Ising model on the spinel cation lattice, with J₁, J₂ and h

The infinite spinel cation lattice has sites (1,1,−3), (3,−1,−1) of type A and (0,0,0), (2,2,0), (2,0,2), (0,2,2) of type B, repeated with periods (4,4,0), (4,0,4) and (0,4,4), with metric R² = x² + y² + z². Each site has a spin σ = ±1, and H = Σ J σᵢσⱼ − Σ h σᵢ, counting each pair once, with couplings labelled by symmetry class.

class | R² | example | pairs per site
1 | 8 | (0,0,0) to (2,2,0), B–B | 2
2 | 11 | (−3,1,1) to (0,0,0), A–B | 4

Bound the ground-state energy per site, E₀, for (J₁, J₂, h) = (3, 1, 1), (2, −1, 3), (6, 1, 5), (1, −1, 3), (12, 5, 49) and (5, 3, 33).

With spatial averages M = ⟨σ⟩ and C = ⟨σᵢσⱼ⟩, the energy per site is E = 2J₁C₁ + 4J₂C₂ − (1/3)hM_A − (2/3)hM_B. An inequality that holds in every state of a small cluster can be averaged over all the cluster's symmetry images. That makes it a linear constraint on these moments in any configuration, periodic or not. Below, a, b, c, … are the values on a cluster's sites, in order, and brackets give the classes of their pairs. Each step adds a constraint that the last optimum violates, and minimizes E again. The steps were picked from a wider search, with the final certificate known.

For (3, 1, 1), E = −(1/3)M_A − (2/3)M_B + 6C₁ + 4C₂. Term by term, E ≥ −11 at the moments (M_A, M_B, C₁, C₂) = (1, 1, −1, −1).
On the pair a (0,0,0), b (−3,1,1) [types BA; in class 2], L₁ = ⟨(1−a)(1−b)⟩ = 1 − M_A − M_B + C₂ ≥ 0. It was −2 at the last optimum; now linear programming gives E ≥ −31/3 at (−1, 1, −1, −1).
On (0,0,0), (2,2,0) [types BB; in class 1], L₂ = ⟨(1−a)(1−b)⟩ = 1 − 2M_B + C₁ ≥ 0. It was −2; now E ≥ −10 at (0, 0, −1, −1).
On the equilateral triangle a (0,0,0), b (2,2,0), c (2,0,2) [types BBB; all pairs in class 1], ⟨(a+b+c)²⟩ = 3 + 6C₁ ≥ 1, as the sum is odd, so L₃ = 1 + 3C₁ ≥ 0. It was −2; now E ≥ −55/9 at (−1/3, 1/3, −1/3, −1).
On (0,0,0), (−3,1,1), (0,2,2) [types BAB; ac in class 1; ab, bc in 2], (a+b+c)² ≥ 1 gives L₄ = 1 + C₁ + 2C₂ ≥ 0. It was −4/3; now E ≥ −11/3 at (1/3, 1/3, −1/3, −1/3).
On the tetrahedron a (3,−1,−1), b (0,0,0), c (2,2,0), d (2,0,2) [types ABBB; bc, bd, cd in 1; ab, ac, ad in 2], ⟨(a+b+c+d−1)²⟩ = 5 − 2M_A − 6M_B + 6C₁ + 6C₂ ≥ 1, so L₅ = 2 − M_A − 3M_B + 3C₁ + 3C₂ ≥ 0. It was −4/3; now E ≥ −31/9 at (1, −1/3, −1/3, −1/3).
On the regular tetrahedron a (0,0,0), b (2,2,0), c (2,0,2), d (0,2,2) [types BBBB; all pairs in class 1], ⟨(a+b+c+d+1)²⟩ = 5 + 8M_B + 12C₁ ≥ 1, so L₆ = 1 + 2M_B + 3C₁ ≥ 0. It was −2/3; now E ≥ −10/3 at (0, 0, −1/3, −1/3).
The certificate is E + 10/3 = L₃ + (3/2)L₄ + (1/3)L₅ + (1/6)L₆, in which no term is negative. From above, a search of periodic cells suggests σ = −1 only where 5x − 3y + z ≡ 0, 1, 4, 7, 8, 16 mod 24 (18-site cell). Per cell 24 of 36 and 44 of 72 pairs are antiparallel, and the moments are (1/3, 0, −1/3, −2/9), so −10/3 ≤ E₀ ≤ −3. The gap, (3/2)·(2/9) = 1/3, comes from L₄ = 2/9. The search did not close it.
Relative to the ordering energy (a uniformly random configuration’s energy minus this one’s), 3, the gap went 267%, 244%, 233%, 104%, 22%, 15%, 11%, and dropping one constraint widens it to 28% (L₃), 58% (L₄), 22% (L₅) or 15% (L₆). The simpler choice of σ = −1 only where y ≡ 0 mod 4 (6-site cell) has moments (1, 0, −1/3, 0), so the certificate's nonzero term is L₄ = 2/3, and it lies (3/2)·(2/3) = 1 above the lower bound.

For (2, −1, 3), E = −M_A − 2M_B + 4C₁ − 4C₂. With L₁ to L₆, E ≥ −7 at (1, 1/3, −1/3, 1).
On the sites of L₁, L₇ = ⟨(1+a)(1−b)⟩ = 1 − M_A + M_B − C₂ ≥ 0. It was −2/3; now E ≥ −19/3 at (1/3, 1/3, −1/3, 1).
On the sites of L₄, (a−b+c)² ≥ 1 gives L₈ = 1 + C₁ − 2C₂ ≥ 0. It was −4/3; now E ≥ −13/3 at (1, 1/3, −1/3, 1/3).
On the sites of L₆, ⟨(a+b+c+d−1)²⟩ = 5 − 8M_B + 12C₁ ≥ 1, so L₉ = 1 − 2M_B + 3C₁ ≥ 0. It was −2/3; now E ≥ −4 at (1, 1/2, 0, 1/2).
The certificate is E + 4 = (1/2)L₂ + 2L₈ + (1/2)L₉ + (1 − M_A). Take σ = −1 only where x + y + z ≡ 0 mod 8 (6-site cell). Per cell 6 of 12 and 6 of 24 pairs are antiparallel, which matches the optimum, so E₀ = −4.
Relative to the ordering energy, 4, the gap went 75%, 58%, 8.3%, 0, and dropping one constraint reopens it to 38% (L₈) or 8.3% (L₉). Dropping just L₂ costs nothing. For general couplings the multipliers are (h − 2J₁ − 2J₂)/2 on L₂, −2J₂ on L₈, (6J₁ + 6J₂ − h)/6 on L₉ and h/3 on (1 − M_A). Varying h alone, the proof holds for 2 ≤ h ≤ 6. Above 6 the structure is beaten by σ = +1 everywhere, with moments (1, 1, 1, 1).

For (6, 1, 5), E = −(5/3)M_A − (10/3)M_B + 12C₁ + 4C₂. With L₁ to L₉, E ≥ −17/3 at (1, 0, −1/3, 0).
The certificate is E + 17/3 = (4/3)L₅ + (3/2)L₆ + (7/6)L₉ + (1/3)(1 − M_A). Take σ = −1 only where y ≡ 0 mod 4 (6-site cell). Per cell 8 of 12 and 12 of 24 pairs are antiparallel, which matches the optimum, so E₀ = −17/3.
Relative to the ordering energy, 17/3, dropping one constraint reopens the gap to 14% (L₅) or 3.9% (L₆). Dropping just L₉ costs nothing. As C₂ = (1/3)L₅ + (1/12)L₆ − (5/12)L₉ − (1/3)(1 − M_A), any configuration within ε of E₀ has −ε ≤ C₂ ≤ (1/4)ε.

For (1, −1, 3), E = −M_A − 2M_B + 2C₁ − 4C₂. With L₁ to L₉, E ≥ −5 at (1, 1, 1, 1).
The certificate is E + 5 = L₂ + L₈ + (1 − M_A) + 2(1 − C₂). Take σ = +1 everywhere. Per cell 0 of 12 and 0 of 24 pairs are antiparallel, which matches the optimum, so E₀ = −5.
Relative to the ordering energy, 5, dropping one constraint reopens the gap to 10% (L₈). Dropping just L₂ costs nothing. As C₁ = 1 + L₈ − 2(1 − C₂), and C₁ ≤ 1 always, any configuration within ε of E₀ has 1 − ε ≤ C₁ ≤ 1.

For (12, 5, 49), E = −(49/3)M_A − (98/3)M_B + 24C₁ + 20C₂. With L₁ to L₉, E ≥ −49/2 at (1/2, 1/2, 0, 0).
On (3,−1,−1), (0,0,0), (3,3,3) [types ABA; ab in 2; bc in a further class 5′, with R² = 27; ac in a further class 6, with R² = 32], (a+b−c)² ≥ 1 gives 1 + C₂ − C₅′ − C₆ ≥ 0. On a (3,−1,−1), b (0,0,0), c (2,2,0), d (2,0,2), e (0,2,2) [types ABBBB; bc, bd, be, cd, ce, de in 1; ab, ac, ad in 2; ae in 5′], ⟨(a+b+c+d+e−2)²⟩ = 9 − 4M_A − 16M_B + 12C₁ + 6C₂ + 2C₅′ ≥ 1, so 4 − 2M_A − 8M_B + 6C₁ + 3C₂ + C₅′ ≥ 0. On a (1,1,−3), b (3,−1,−1), c (−1,3,−1), d (0,0,0), e (2,2,0) [types AAABB; de in 1; ad, ae, bd, be, cd, ce in 2; ab, ac in a further class 3, with R² = 12; bc in 6], ⟨(a+b+c+d+e−2)²⟩ = 9 − 12M_A − 8M_B + 2C₁ + 12C₂ + 4C₃ + 2C₆ ≥ 1, so 4 − 6M_A − 4M_B + C₁ + 6C₂ + 2C₃ + C₆ ≥ 0. On the centred tetrahedron a (5,−3,−3), b (1,1,−3), c (3,−1,−1), d (1,−3,1), e (5,1,1) [types AAAAA; ac, bc, cd, ce in 3; ab, ad, ae, bd, be, de in 6], ⟨(a+b−c+d+e−2)²⟩ = 9 − 12M_A − 8C₃ + 12C₆ ≥ 1, so 2 − 3M_A − 2C₃ + 3C₆ ≥ 0. Adding these four with weights 4, 4, 1 and 1 cancels C₃, C₅′ and C₆ and leaves L₁₀ = 26 − 17M_A − 36M_B + 25C₁ + 22C₂ ≥ 0. It was −1/2; now E ≥ −171/7 at (5/7, 2/7, −1/7, 0).
The certificate is E + 171/7 = (87/7)L₁ + (31/21)L₅ + (16/3)L₉ + (1/7)L₁₀. Take σ = −1 only at (1,1,−3), (6,0,−2), (0,6,−2), (2,−6,0), (−2,−2,0), (4,4,0), (−2,6,0), (4,−2,2), (2,0,2), (0,2,2), (−5,3,3), (−2,0,6), with periods (8,−4,4), (4,8,−4), (−4,4,8) (42-site cell). Per cell 48 of 84 and 84 of 168 pairs are antiparallel, which matches the optimum, so E₀ = −171/7.
Relative to the ordering energy, 171/7, the gap went 0.29%, 0, and dropping one constraint reopens it to 1.9% (L₁), 1.6% (L₅), 2.1% (L₉) or 0.29% (L₁₀). The simpler choice of σ = −1 only where y ≡ 0 mod 4 (6-site cell) has moments (1, 0, −1/3, 0), so the certificate's nonzero term is L₁₀ = 2/3, and it lies (1/7)·(2/3) = 2/21 above the lower bound.

For (5, 3, 33), E = −11M_A − 22M_B + 10C₁ + 12C₂. With L₁ to L₁₀, E ≥ −82/5 at (3/5, 1/2, 0, 1/10).
On (3,−1,−1), (0,0,0), (3,3,3) [types ABA; ab in 2; bc in 5′; ac in 6], (a+b−c)² ≥ 1 gives 1 + C₂ − C₅′ − C₆ ≥ 0. On the tetrahedron a (0,0,0), b (5,1,1), c (1,5,1), d (1,1,5) [types BAAA; ab, ac, ad in a further class 5, with R² = 27; bc, bd, cd in 6], ⟨(b+c+d−a−1)²⟩ = 5 − 6M_A + 2M_B − 6C₅ + 6C₆ ≥ 1, so 2 − 3M_A + M_B − 3C₅ + 3C₆ ≥ 0. On a (3,−1,−1), b (0,0,0), c (2,2,0), d (2,0,2), e (0,2,2) [types ABBBB; bc, bd, be, cd, ce, de in 1; ab, ac, ad in 2; ae in 5′], ⟨(a+b+c+d+e−2)²⟩ = 9 − 4M_A − 16M_B + 12C₁ + 6C₂ + 2C₅′ ≥ 1, so 4 − 2M_A − 8M_B + 6C₁ + 3C₂ + C₅′ ≥ 0. On a (1,1,−3), b (0,0,0), c (2,2,0), d (1,−3,1), e (5,1,1), f (2,0,2) [types ABBAAB; bc, bf, cf in 1; ab, ac, bd, ce, df, ef in 2; af, be, cd in 5; ad, ae, de in 6], ⟨(a+b+c+d+e+f−3)²⟩ = 15 − 18M_A − 18M_B + 6C₁ + 12C₂ + 6C₅ + 6C₆ ≥ 1, so 7 − 9M_A − 9M_B + 3C₁ + 6C₂ + 3C₅ + 3C₆ ≥ 0. Adding these four with weights 6, 1, 6 and 1 cancels C₅, C₅′ and C₆ and leaves L₁₁ = 39 − 24M_A − 56M_B + 39C₁ + 30C₂ ≥ 0. It was −2/5; now E ≥ −49/3 at (2/3, 1/2, 0, 1/6).
The certificate is E + 49/3 = 7L₁ + (5/2)L₂ + (1/3)L₉ + (1/6)L₁₁. Take σ = −1 only at (1,1,−3), (6,0,−2), (−2,−2,0), (4,4,0), (−2,6,0), (4,−2,2), (0,2,2), (−5,3,3), (−2,0,6), with periods (8,−4,4), (4,8,−4), (−4,4,8) (42-site cell). Per cell 42 of 84 and 66 of 168 pairs are antiparallel, and the moments are (5/7, 1/2, 0, 3/14), so −49/3 ≤ E₀ ≤ −114/7. The gap, (1/6)·(2/7) = 1/21, comes from L₁₁ = 2/7. The search did not close it.
Relative to the ordering energy, 114/7, the gap went 0.70%, 0.29%, and dropping one constraint widens it to 35% (L₁), 11% (L₂), 0.61% (L₉) or 0.70% (L₁₁). The simpler choice of σ = −1 only where x + y + z ≡ 0 mod 8 (6-site cell) has moments (1, 1/2, 0, 1/2), so the certificate's nonzero term is L₁₁ = 2, and it lies (1/6)·2 = 1/3 above the lower bound.

The searches whose results were kept took 1 s.